Weighted cluster bounds for the periodic Anderson model on the diamond lattice at n = 2

Spin-½ electrons move on an infinite three-dimensional lattice with sites A and B in each cell. Each site i also has a second orbital, labelled i′. Each cell's bonds, with the far end's cell offset in brackets, are A–B, B–A(1,0,0), B–A(0,1,0), B–A(0,0,1). Each site has four bonds.

  H = −Σ_bonds t T_ij + Σ_sites [U₂ d_i′ + ε′ n_i′ − v T_ii′],

with T_ij = Σ_σ (c†_iσ c_jσ + h.c.), n_i = n_i↑ + n_i↓ and d_i = n_i↑ n_i↓. Here t = 1, U₂ = 4, ε′ = −1 and v = 0.5. There are n = 2 electrons per site, or 4 per cell, and e is the ground-state energy per site. How well do clusters of 2 to 4 sites, and stars, bound e from below?

Bounds are rounded outwards (lower ones down, upper ones up), and levels are rounded down unless marked “about”. Unless stated otherwise, gaps and percentages come from the printed numbers.

Single bonds. Sharing each site's terms equally among its bonds writes H as a sum of two-site operators h.
  4 per cell: h = −T_12 − 0.125(T_11′ + T_22′) + (d_1′ + d_2′) − 0.25(n_1′ + n_2′). With N = 0 to 8 electrons the lowest levels are 0, −0.625 − 0.125√10 ≥ −1.0203, −2.0404, −2.2972, −2.5222, −1.8396, −1.0997, 0.125 − 0.125√2 ≥ −0.0518 and 1.
A bond holds N = 4 on average, and that level lies on the levels' lower convex hull, so e ≥ 2 × [−2.5222] = −5.0444.

Stars. Give each site its own terms and half of each of its bonds. Its neighbours then enter through a single orbital 2, with hopping ½√(Σt²).
  Σt² = 4 × 1², so h = −T_12 − 0.5 T_11′ + 4 d_1′ − n_1′, with lowest levels 0, −1.3808, −2.5571, −3.0969, −2.2600, −1.0904 and 2 for N = 0 to 6.
So e ≥ 2 × (−3.0969)/2 = −3.0969.

Upper bounds come from trial states. Uncorrelated sites, filled at random so as to minimize just the on-site terms, have energy about −1.4812. A Hartree–Fock state (local spins up to 0.48 per orbital, hardly any net spin) gives e ≤ −2.8782. Separate rods holding 5/8 of the bonds, in matrix-product states of bond dimension 50, give e ≤ −2.4990. A gap is the distance from a lower bound to −2.8782, relative to the energy −1.4812 + 2.8782 = 1.3970 gained over the uncorrelated sites.

Anderson's clusters. Averaging a ground state over the lattice's symmetries keeps its energy and gives equivalent terms equal means. All sites are equivalent. So if a cluster operator h has the same total coefficient, for each type of term, as one cell of H − μ Σ (n_i + n_i′), then 2e − 4μ = ⟨h⟩, which is at least the lowest level λ of h over all sectors of particle number and Sᶻ. Each bound has its own best μ, and a cluster's means refer to a mixture of the lowest states of h with the right density. The table gives the lower bound on e when each total is shared equally, and when the shares are optimized. Sites are named by position, so B100 is site B of cell (1,0,0).
row | sites | shape | bonds | largest sector | equal weights | optimized | gap | seconds
(a) | A000 B000 A001 | path | 2 | 400 | −3.9880 | −3.9095 | 74% | 0.5
(b) | A000 B000 A001 A010 | star | 3 | 4900 | −3.5379 | −3.3992 | 37% | 18
No row reaches the star bound.

Number the sites as listed, from 1. Row (a) has bonds 12 23. In its certificate, at μ = 0.04, h is the sum over rows of the coefficient times the average of the operators.
operators | equal share | mean at equal shares (uncertified) | optimized coefficient, rounded
T_ii′, total −1:
  T_11′, T_33′ | 2/3 | 0.74 | 0
  T_22′ | 1/3 | 0.18 | −1
d_i′, total 8:
  d_1′, d_3′ | 2/3 | 0.02 | 0
  d_2′ | 1/3 | 0.003 | 8
n_i′, total −2.08:
  n_1′, n_3′ | 2/3 | 0.93 | 0
  n_2′ | 1/3 | 1.00 | −2.08
n_i, total −0.08:
  n_1, n_3 | 2/3 | 1.07 | 0
  n_2 | 1/3 | 1.00 | −0.08
The terms that leave no choice add −4(T_12 + T_23)/2.
With 0, 1, 2, … electrons the lowest levels are about 0.00, −3.31, −6.48, −7.979, −7.979, −7.979, −7.979, −7.979, −7.979, −7.979, −5.55, −2.44, 3.68. The proved minimum gives e ≥ [−7.9789 + 0.04 × 4]/2 ≥ −3.9095. Equal weights let ⟨T_11′⟩ exceed ⟨T_22′⟩ by 0.56, and the optimum brings both to about 0.33.

Reweighting (a) gains 0.0785, or 7.1% of its gap at equal weights. By the unrounded bounds of separate runs, reweighting only T_ii′ gives 83% of that gain, only n_i′ with n_i gives 18% and only d_i′ gives 8%. Reweighting all but T_ii′ gives 38%, all but n_i′ with n_i gives 90% and all but d_i′ gives 84%.

The gap 1.0313 of (a) splits among the terms of H by the difference of their uncertified means:
term | coefficient per site | mean in the bound | in the best trial state | part of the gap
T_ij | −2 | 1.393 | 0.877 | 1.032
Three smaller terms, not listed, make up −0.001.

Result: −3.0969 ≤ e ≤ −2.8782, a gap of 16%. The lower bound comes from the stars, as worked above.